A gap by homotopy, when a simple bound is too crude: 6 electrons in 6 orbitals of Co(CH₂)(CO)⁻

Co(CH₂)(CO)⁻, linear at the metal. It lies in the yz plane. Bond lengths in Å: Co–C2 1.80; Co–C5 1.79; C5–O 1.15. We keep 6 electrons in 6 localized ROHF/def2-SVP orbitals of the triplet, and freeze the other 44. Filled in the mean field: 1 = πx(C5–O), 2 = σ(Co–C2). Half filled: 3 = px(C2), 4 = πy*(C5–O). Empty: 5 = πx*(C5–O), 6 = σ*(C2–Co–C5).
H = Σ h_pq E_pq + ½ Σ (pq|rs) (E_pq E_rs − δ_qr E_ps), where E_pq = a†_p↑ a_q↑ + a†_p↓ a_q↓. It is defined by these rounded integrals, in millihartree, with h_pq = h_qp and (pq|rs) = (qp|rs) = (rs|pq). Any others are small, and are set to zero.
h11 = −1770, h22 = −1816, h33 = −1413, h44 = −1330, h55 = −1336, h66 = −1064, h13 = 3, h15 = 39, h26 = −112, h35 = −9
(11|11) = 626, (11|22) = 137, (11|33) = 123, (11|44) = 397, (11|55) = 511, (11|66) = 207, (22|22) = 596, (22|33) = 458, (22|44) = 186, (22|55) = 172, (22|66) = 364, (33|33) = 485, (33|44) = 159, (33|55) = 150, (33|66) = 291, (44|44) = 414, (44|55) = 433, (44|66) = 274, (55|55) = 558, (55|66) = 276, (66|66) = 383
(13|13) = 1, (14|14) = 9, (15|15) = 134, (16|16) = 2, (23|23) = 50, (24|24) = 2, (26|26) = 61, (35|35) = 4, (36|36) = 9, (45|45) = 17, (46|46) = 10, (56|56) = 10
(11|13) = −16, (11|15) = −110, (11|26) = −17, (11|35) = 25, (22|13) = 6, (22|15) = 20, (22|26) = 94, (22|35) = −24, (33|13) = 6, (33|15) = 15, (33|26) = 81, (33|35) = −27, (44|13) = −3, (44|15) = 18, (44|26) = −25, (44|35) = 16, (55|13) = −5, (55|15) = 20, (55|26) = −25, (55|35) = 24, (66|13) = 3, (66|15) = 43, (66|26) = −5, (66|35) = −8
(12|23) = 1, (13|15) = 10, (13|26) = 1, (13|35) = −1, (14|45) = 3, (15|26) = −5, (15|35) = −2, (16|56) = 4, (23|25) = −2, (23|36) = 12, (23|56) = −2, (24|46) = −2, (25|36) = −1, (25|56) = −1, (26|35) = −7, (34|45) = 1

The aim is a proved window on the lowest triplet level of one symmetry, starting from an operator below H whose levels can be written down. The exact low levels and their states were computed first, by diagonalization. No proof relies on them, but they were used to pose the problem, and help to choose the symmetry, where to start, which bounds to try or keep and when to stop. A ket such as |u2udu0⟩ is the normalized, spin-adapted configuration with those occupations n1, n2, …, where u and d are single electrons that raise and lower the running spin by ½ (Condon–Shortley phases, creators in orbital order). Numbers are shown rounded, so 0.00 need not be exactly zero, and bounds are rounded outwards. Any number whose inputs aren't all shown comes from unrounded values, and a list of the lowest or largest may stop within a tie.

Setting up
Every term of H conserves the parity of n4 and of n2 + n6. E₁ ≤ E₂ ≤ … are the levels of H on the 51 triplet configurations of 6 electrons with n4 odd and n2 + n6 even.
Measure energies from ⟨22uu00|H|22uu00⟩ = −5720. The mean field of |22uu00⟩, F_pq = h_pq + Σ_r n_r [(pq|rr) − ½(pr|rq)], has F11 = −355, F22 = −328, F33 = 99.5, F44 = 191, F55 = 468.5, F66 = 570.5 and F35 = −13, with the rest at most 2 in size.
The lowest diagonal energies:
  |22uu00⟩ at 0
  ⟨u2udu0|H|u2udu0⟩ = F55 − F11 − (11|55) − ½(13|13) + (14|14) + (1/6)(15|15) − ⅓(35|35) + (1/6)(45|45) = 468.5 + 355 − 511 − ½ + 9 + (1/6)·134 − ⅓·4 + (1/6)·17 = 344.8 (πx → πx*)
  ⟨u2duu0|H|u2duu0⟩ = F55 − F11 − (11|55) + 1.5(13|13) + ½(15|15) − ½(45|45) = 468.5 + 355 − 511 + 1.5 + ½·134 − ½·17 = 372.5
  ⟨220uu0|H|220uu0⟩ = F55 − F33 + ½(33|33) − (33|55) + ½(35|35) − ½(45|45) = 468.5 − 99.5 + ½·485 − 150 + ½·4 − ½·17 = 455 (px(C2) → πx*)
  |u2uud0⟩ at 504, |2uud0u⟩ at 520

A trial state for E₁
Let ψ be the normalized lowest state in a trial space of selected configurations, with the mean μ (an upper bound), the residual r = (H − μ)ψ and the variance σ² = |r|². Select |22uu00⟩. Then μ = 0.0 and σ² = 22200. Adding a configuration f, with residual r and Δ = H_ff − μ, should lower μ by the second-order gain √(Δ²/4 + r²) − Δ/2 ≈ r²/Δ. Each addition cancels its share of σ², but brings new residuals.
Candidates to add:
  |20uu02⟩ (σ² → σ*²): r = 61, Δ = 1442, gain 2.6, share 17%
  |02uu20⟩ (πx² → πx*²): r = 134, Δ = 1055, gain 17, share 81%
Add |02uu20⟩, the best one of these for μ. Then μ = −16.75 and σ² = 4810. Instead, |20uu02⟩ gives μ = −2.6, σ² = 18500. If the first level is E and the second is at least β > μ, then ⟨(H − E)(H − β)⟩ ≥ 0 gives Temple's bound E ≥ μ − σ²/(β − μ), whose last term is the loss.

Dropping every square
For any occupations ν, put ρ_pp = n_p − ν_p and, for p < q, ρ_pq = E_pq + E_qp. With a and b running over these pairs, H = c + Σ u_a ρ_a + W, where W = ½ Σ (a|b) ρ_a ρ_b and u_pq = h_pq + Σ_r [ν_r (pq|rr) − ½(pr|rq)]. Any part of W with a positive definite matrix is a sum of squares and can be dropped, as in Onsager's argument.
Take ν from |22uu00⟩, so that u_pq = F_pq + ½ Σ_r (ν_r − 1)(pr|rq):
  u11 = −355 + ½(626 − 134 − 2) = −110
  u22 = −328 + ½(596 − 61) = −60.5
  u33 = 99.5 + ½(1 + 50 − 4 − 9) = 118.5
  u44 = 191 + ½(9 + 2 − 17 − 10) = 183
  u55 = 468.5 + ½(134 − 558 − 10) = 251.5
  u66 = 570.5 + ½(2 + 61 − 10 − 383) = 405.5
  u15 = 1 + ½(−110 − 20 − 4) = −66
  u26 = −1 + ½(94 + 1 + 5) = 49
  u13 = −8.5, u35 = −21
There W has the mean ½ Σ (pq|pq)⟨ρ_pq²⟩ = ½ + ½·9 + 134 + 2 + ½·50 + ½·2 + 61 + ½·4 + ½·9 + ½·17 + ½·10 = 248, so c = −248. The rounded matrix (a|b) is positive definite, by an exact check, once 0.5 is added to each (pq|pq) with p < q. As ρ_pq² ≤ 4, this shows that W ≥ −½·0.5·4·15 = −15. That leaves the one-electron operator −223.5 + Σ u_pq E_pq. Rotating the orbitals within each symmetry to diagonalize u turns its diagonal into −122.3, −65.6, 116.6, 183.0, 265.7 and 410.6. The lowest fillings in this sector:
  221100, one triplet: −223.5 − 2·122.3 − 2·65.6 + 116.6 + 183.0 = −299.7
  220110, one triplet: −299.7 − 116.6 + 265.7 = −150.6
  122100, one triplet: −299.7 + 122.3 + 116.6 = −60.8
  121110, three triplets: −299.7 + 122.3 + 265.7 = 88.3
  211101, three triplets: −299.7 + 65.6 + 410.6 = 176.5
So E₁ ≥ −300, E₂ ≥ −151, E₃ ≥ −61 and E₄ ≥ 88. With β = −151, which isn't above μ, there's no bound yet.

Putting the squares back gradually
Call that one-electron operator B. As V = H − B ≥ 0, every level of H(s) = B + sV rises with s. So start from a level of B that is high enough, and raise s, so that the level below rises towards it. A lower bound on that level there holds for all larger s, which leaves one level fewer to follow (Goerisch's and Plum's homotopy).
The eigenvalues θ₁ ≤ θ₂ ≤ … of H in a trial space of selected configurations (Ritz values) bound the levels from above. Their unit vectors φ_k, with the largest coefficient positive, have residuals r_k = (H − θ_k)φ_k outside that space. Lehmann's bound is Temple's for m states at once. If level m + 1 is at least β > θ_m, then levels 1 to m are at least the eigenvalues, in order, of the matrix L_kl = θ_k δ_kl − r_k·r_l/√((β − θ_k)(β − θ_l)). For every s, select the 48 configurations with at most three electrons moved from |22uu00⟩. Each bound is L's top eigenvalue. At each stage, scan all the remaining s up to 1, in steps of 0.02, and take the one with the highest bound plus 15s, which favours long steps. The rows show that s, up to two others near it and the one nearest the estimate. The homotopy was run from each of B's levels 3 to 8, in each of two trial spaces. The run below was picked, among those of at most four stages that raise s at least twice, for a wide gap at a low cost. A run with more stages reached β = 141 (computed).
At s = 0, θ₃ = −61 belongs to 0.96|u22u00⟩ − 0.17|022uu0⟩ + …, in which ⟨V⟩ = 633. So it should reach β = 88 near s = 149/633 = 0.24. From the scan:
  s = 0.14: θ₃ = 23.5, L33 = 23.5 − 0.0791/64.5 = 23.5, level 3 ≥ 23
  s = 0.24: θ₃ = 76.9, L33 = 76.92 − 0.572/11.1 = 76.9, level 3 ≥ 76
  s = 0.26: θ₃ = 86.7, L33 = 86.69 − 0.542/1.31 = 86.3, level 3 ≥ 86
Take s = 0.26, so E₃ ≥ 86.
At s = 0.26, θ₂ = 15 belongs to 0.98|220uu0⟩ + 0.12|u20u20⟩ + …, in which ⟨V⟩ = 602. So it should reach β = 86 near s = 0.26 + 71/602 = 0.38. From the scan:
  s = 0.3: θ₂ = 38.8, L22 = 38.8 − 6.09/47.2 = 38.7, level 2 ≥ 38
  s = 0.38: θ₂ = 85.6, L22 = 85.5853 − 4.952/0.4147 = 73.6, level 2 ≥ 73
  s = 0.4: θ₂ = 97.0, too far
Take s = 0.38, so E₂ ≥ 73.

Closing the window on E₁
With β = 73, E₁ ≥ −16.75 − 4810/89.75 = −71. From here, aim for a window of at most 5 on E₁.

Improving the trial state for E₁
The largest |r| are 61 on |20uu02⟩, 16 on |u2uud0⟩ and 15 on |022uu0⟩. Totals above each cut:
  above 50: one configuration, gain 2.5, share 76%
  above 10: five configurations, gain 3.8, share 92%
  above 5: nine configurations, gain 4.1, share 97%
  above 3: 13 configurations, gain 4.2, share 99%
This step's goal is to bring the window on E₁ below 4.6. Of the cuts on |r| that were tried (50, 30, 20, 10 and 5), take the highest that meets the goal. Add all above 10, and then any whose new residuals are above it, which takes the trial space from two to eight configurations. Then μ = −20.4 and σ² = 387. So E₁ ≥ −20.39 − 387/93.4 = −24.6.

Result
So E₁ lies in [−24.6, −20.3], a window of 4.3. Diagonalization gives E₁ = −20.95 and E₂ = 286 (computed).

A second case: 6 electrons in a singlet, with the same Hamiltonian

The aim is a proved window on the lowest singlet level of one symmetry, starting from an operator below H whose levels can be written down. Again the exact levels and states were used to pose the problem, and help to choose the symmetry, where to start, which bounds to try or keep and when to stop.

Setting up
Every term of H conserves the parity of n4 and of n2 + n6. E₁ ≤ E₂ ≤ … are the levels of H on the 39 singlet configurations of 6 electrons with n4 odd and n2 + n6 even.
Measure energies from ⟨22ud00|H|22ud00⟩ = −5720. The mean field of |22ud00⟩ has F11 = −355, F22 = −328, F33 = 99.5, F44 = 191, F55 = 468.5, F66 = 570.5 and F35 = −13, with the rest at most 2 in size.
The lowest diagonal energies:
  |22ud00⟩ at 0
  ⟨u2dud0|H|u2dud0⟩ = F55 − F11 − (11|55) + 1.5(13|13) + ½(15|15) + 1.5(45|45) = 468.5 + 355 − 511 + 1.5 + ½·134 + 1.5·17 = 406.5 (πx → πx*)
  ⟨220ud0|H|220ud0⟩ = F55 − F33 + ½(33|33) − (33|55) + ½(35|35) + 1.5(45|45) = 468.5 − 99.5 + ½·485 − 150 + ½·4 + 1.5·17 = 489 (px(C2) → πx*)
  ⟨u2udd0|H|u2udd0⟩ = F55 − F11 − (11|55) − ½(13|13) + (14|14) + 1.5(15|15) + (35|35) − ½(45|45) = 468.5 + 355 − 511 − ½ + 9 + 1.5·134 + 4 − ½·17 = 517.5

A trial state for E₁
Select |22ud00⟩. Then μ = 0.0 and σ² = 22300.
Candidates to add:
  |20ud02⟩ (σ² → σ*²): r = 61, Δ = 1442, gain 2.6, share 17%
  |02ud20⟩ (πx² → πx*²): r = 134, Δ = 1055, gain 17, share 81%
Add |02ud20⟩, the best one of these for μ. Then μ = −16.75 and σ² = 4940. Instead, |20ud02⟩ gives μ = −2.6, σ² = 18600.

Dropping every square
Take ν from |22ud00⟩, so that u_pq = F_pq + ½ Σ_r (ν_r − 1)(pr|rq):
  u11 = −355 + ½(626 − 134 − 2) = −110
  u22 = −328 + ½(596 − 61) = −60.5
  u33 = 99.5 + ½(1 + 50 − 4 − 9) = 118.5
  u44 = 191 + ½(9 + 2 − 17 − 10) = 183
  u55 = 468.5 + ½(134 − 558 − 10) = 251.5
  u66 = 570.5 + ½(2 + 61 − 10 − 383) = 405.5
  u15 = 1 + ½(−110 − 20 − 4) = −66
  u26 = −1 + ½(94 + 1 + 5) = 49
  u13 = −8.5, u35 = −21
There W has the mean ½ Σ (pq|pq)⟨ρ_pq²⟩ = ½ + ½·9 + 134 + 2 + ½·50 + ½·2 + 61 + ½·4 + ½·9 + ½·17 + ½·10 = 248, so c = −248. The rounded matrix (a|b) is positive definite, by an exact check, once 0.5 is added to each (pq|pq) with p < q. As ρ_pq² ≤ 4, this shows that W ≥ −½·0.5·4·15 = −15. That leaves the one-electron operator −223.5 + Σ u_pq E_pq. Rotating the orbitals within each symmetry to diagonalize u turns its diagonal into −122.3, −65.6, 116.6, 183.0, 265.7 and 410.6. The lowest fillings in this sector:
  221100, one singlet: −223.5 − 2·122.3 − 2·65.6 + 116.6 + 183.0 = −299.7
  220110, one singlet: −299.7 − 116.6 + 265.7 = −150.6
  122100, one singlet: −299.7 + 122.3 + 116.6 = −60.8
  121110, two singlets: −299.7 + 122.3 + 265.7 = 88.3
  211101, two singlets: −299.7 + 65.6 + 410.6 = 176.5
  202110, one singlet: −299.7 + 2·65.6 + 116.6 + 265.7 = 213.8
So E₁ ≥ −300, E₂ ≥ −151, E₅ ≥ 88 and E₆ ≥ 176. With β = −151, which isn't above μ, there's no bound yet.

Putting the squares back gradually
For every s, select the 36 configurations with at most three electrons moved from |22ud00⟩. The homotopy was run from each of B's levels 3 to 8, in each of two trial spaces. The run below was picked, among those of at most four stages that raise s at least twice, for a wide gap at a low cost. A run with more stages reached β = 178 (computed).
At s = 0, θ₅ = 88 belongs to 0.86|u2udd0⟩ − 0.31|u2dud0⟩ + …, in which ⟨V⟩ = 575. So it should reach β = 176 near s = 88/575 = 0.15. From the scan:
  s = 0.02: θ₅ = 99.8, L55 = 99.85 − 6.25/76.15 = 99.8, level 5 ≥ 99
  s = 0.06: θ₅ = 122.6, L55 = 122.6 − 0.733/53.4 = 122.6, level 5 ≥ 122
  s = 0.14: θ₅ = 166.9, L55 = 166.88 − 1.67/9.12 = 166.7, level 5 ≥ 166
  s = 0.16: θ₅ = 177.6, too far
Take s = 0.14, so E₅ ≥ 166.
At s = 0.14, θ₄ = 134 belongs to 0.85|u2dud0⟩ + 0.41|u2udd0⟩ + …, in which ⟨V⟩ = 330. So it should reach β = 166 near s = 0.14 + 32/330 = 0.24. From the scan:
  s = 0.2: θ₄ = 154.0, L44 = 154.0 − 0.937/12.0 = 153.9, level 4 ≥ 153
  s = 0.22: θ₄ = 161.0, L44 = 160.95 − 0.996/5.05 = 160.8, level 4 ≥ 160
  s = 0.24: θ₄ = 168.0, too far
  s = 0.26: θ₄ = 175.3, too far
Take s = 0.22, so E₄ ≥ 160.
At s = 0.22, θ₃ = 71 belongs to 0.90|u22d00⟩ − 0.29|u2dud0⟩ + …, in which ⟨V⟩ = 538. So it should reach β = 160 near s = 0.22 + 89/538 = 0.385. From the scan:
  s = 0.34: θ₃ = 130.5, L33 = 130.5 − 0.0827/29.5 = 130.5, level 3 ≥ 130
  s = 0.38: θ₃ = 147.6, L33 = 147.55 − 0.0321/12.45 = 147.55, level 3 ≥ 147
  s = 0.4: θ₃ = 155.7, L33 = 155.66 − 0.125/4.34 = 155.6, level 3 ≥ 155
  s = 0.42: θ₃ = 163.5, too far
Take s = 0.4, so E₃ ≥ 155.
At s = 0.4, θ₂ = 110 belongs to 0.97|220ud0⟩ + 0.17|u2dud0⟩ + …, in which ⟨V⟩ = 604. So it should reach β = 155 near s = 0.4 + 45/604 = 0.47. From the scan:
  s = 0.42: θ₂ = 122.1, L22 = 122.1 − 4.78/32.9 = 121.95, level 2 ≥ 121
  s = 0.46: θ₂ = 145.7, L22 = 145.69 − 3.55/9.31 = 145.3, level 2 ≥ 145
  s = 0.48: θ₂ = 157.2, too far
  s = 0.5: θ₂ = 168.4, too far
Take s = 0.46, so E₂ ≥ 145.

Closing the window on E₁
With β = 145, E₁ ≥ −16.75 − 4940/162 = −47.3. From here, aim for a window of at most 5 on E₁.

Improving the trial state for E₁
The largest |r| are 61 on |20ud02⟩, 21 on |u2udd0⟩ and 15 on |2udu0d⟩. This step's goal is to bring the window on E₁ below 4.6. Of the cuts on |r| that were tried (50, 30, 20 and 10), take the highest that meets the goal. Add all above 10, and then any whose new residuals are above it, which takes the trial space from two to eight configurations. Then μ = −20.96 and σ² = 241. So E₁ ≥ −20.96 − 241/166 = −22.42.

Result
So E₁ lies in [−22.42, −20.96], a window of 1.46. Diagonalization gives E₁ = −21.159 and E₂ = 323 (computed).